Delsarte–Yudin bounds for 110 axes on ℝP¹⁰ with the Coulomb repulsion 1/r

N = 110 undirected axes in ℝ¹¹ act as classical particles. Two at an angle θ have the distance r = sin θ. The energy E sums 1/r over all 5995 pairs, and E₀ is its minimum.

Bounds are rounded outwards (lower ones down, upper ones up). Gaps come from the printed bounds.

With t = cos²θ, a pair has f(t) = 1/(1 − t)^(1/2). The zonal polynomials of ℝP¹⁰ are P₁ = (11t − 1)/10, P₂ = (65t² − 26t + 1)/40, P₃ = (323t³ − 255t² + 45t − 1)/112, P₄ = (7429t⁴ − 9044t³ + 3230t² − 340t + 5)/1280, … By the addition theorem, each structure factor S_k = 1 + (1/55) Σ_pairs P_k(t) is a sum of squares. For h = Σ c_k P_k,
E = 6050 c₀ − 55 h(1) + Σ_pairs (f − h) + 55 Σ_(k≥1) c_k S_k,
so E₀ ≥ 6050 c₀ − 55 h(1) if h ≤ f and c₁, c₂, … ≥ 0.

Where should h touch f? The uniform moments are ⟨t^j⟩ = 1/11, 3/143, 1/143, … If S₁ to S_m vanished, a particle's 109 partners would have Σ t^j = 110⟨t^j⟩ − 1 = 9, 17/13, −3/13, … up to j = m. Rule m, the Gauss or Radau quadrature for these sums, puts w partners at each root t of a polynomial. As f's derivatives are nonnegative, its Hermite interpolant there is an h ≤ f. Each has c_k ≥ 0, and proves E₀ ≥ 55 Σ w f. The last column is the rule's own 1 + Σ w P_(m+1)(t), which no real configuration can make negative. All entries are calculated from the unrounded t and w.
m | polynomial | t (w) | f(t) | lower bound | S_(m+1)
1 | 109t − 9 | 0.083 (109) | 1.044 | 6258.9 | −0.92
2 | t(117t − 17) | 0 (47.06), 0.145 (61.94) | 1.000, 1.082 | 6273.214 | 1.2
At m = 3, 65t² + 39t − 4 has a root outside (0, 1). Rule 2 has S₄ = 1.2, S₅ = 0.79, S₆ = 1.1, S₇ = 0.93, S₈ = 1.0, and nothing negative up to k = 14, so by duality those degrees add nothing.

For an explicit h of degree 2, round the nodes to 0, 0.15, 0.15 (doubled where h is tangent). Calculated unrounded and shown to 7 decimals, f's divided differences are
order 0: 1, 1.0846523, 1.0846523
order 1: 0.5643486, 0.6380308
order 2: 0.4912144
h = 1 + 0.5643486t + 0.4912144t(t − 0.15)
= 1 + 0.4906664t + 0.4912144t²
= 1.0549112 + 0.6246838 P₁ + 0.3022858 P₂.
Here f − h = t(t − 0.15)² f⁽³⁾(ξ)/6 ≥ 0, h(1) = 1.981881 and E₀ ≥ 6273.20.

The best of 314 numerical descents has, numerically, 110 inequivalent sites, with t from 0 to 0.256. Its verified energy gives 6273.214 ≤ E₀ ≤ 6273.936. Random positions average 6336.77, so the correlation energy (the amount that the upper bound saves) is 62.83. Relative to the correlation energy, the gap is 24% at degree 1 and 1.1% at 2.

Of the remaining gap of 0.722, Σ (f − h) supplies 94.0% (all shares are uncertified, and from unrounded values). Here the trial's pairs are assigned to the relaxed optimum's nearest shell in t:
r | partners, relaxed | partners, trial | share of gap
0.925 | 61.9 | 53.56 | 54.8%
1.000 | 47.1 | 55.44 | 39.2%
The S_k supply 6.0%. Forbidding P_k at degree 2 adds the last column to the relative gap. A 0 means zero within the solvers' tolerance.
k | c_k | relaxed S_k | trial S_k | share of gap | loss
1 | 0.624 | 0 | 1.1×10⁻⁵ | 0.1% | 443%
2 | 0.300 | 0 | 0.0026 | 5.9% | 23%

No slack term can exceed the gap, so a ground state has every r ≥ 0.4 (by interval bounds on the last f − h; the trial's least is 0.862) and S₁ ≤ 0.722/(55c₁) ≤ 0.022.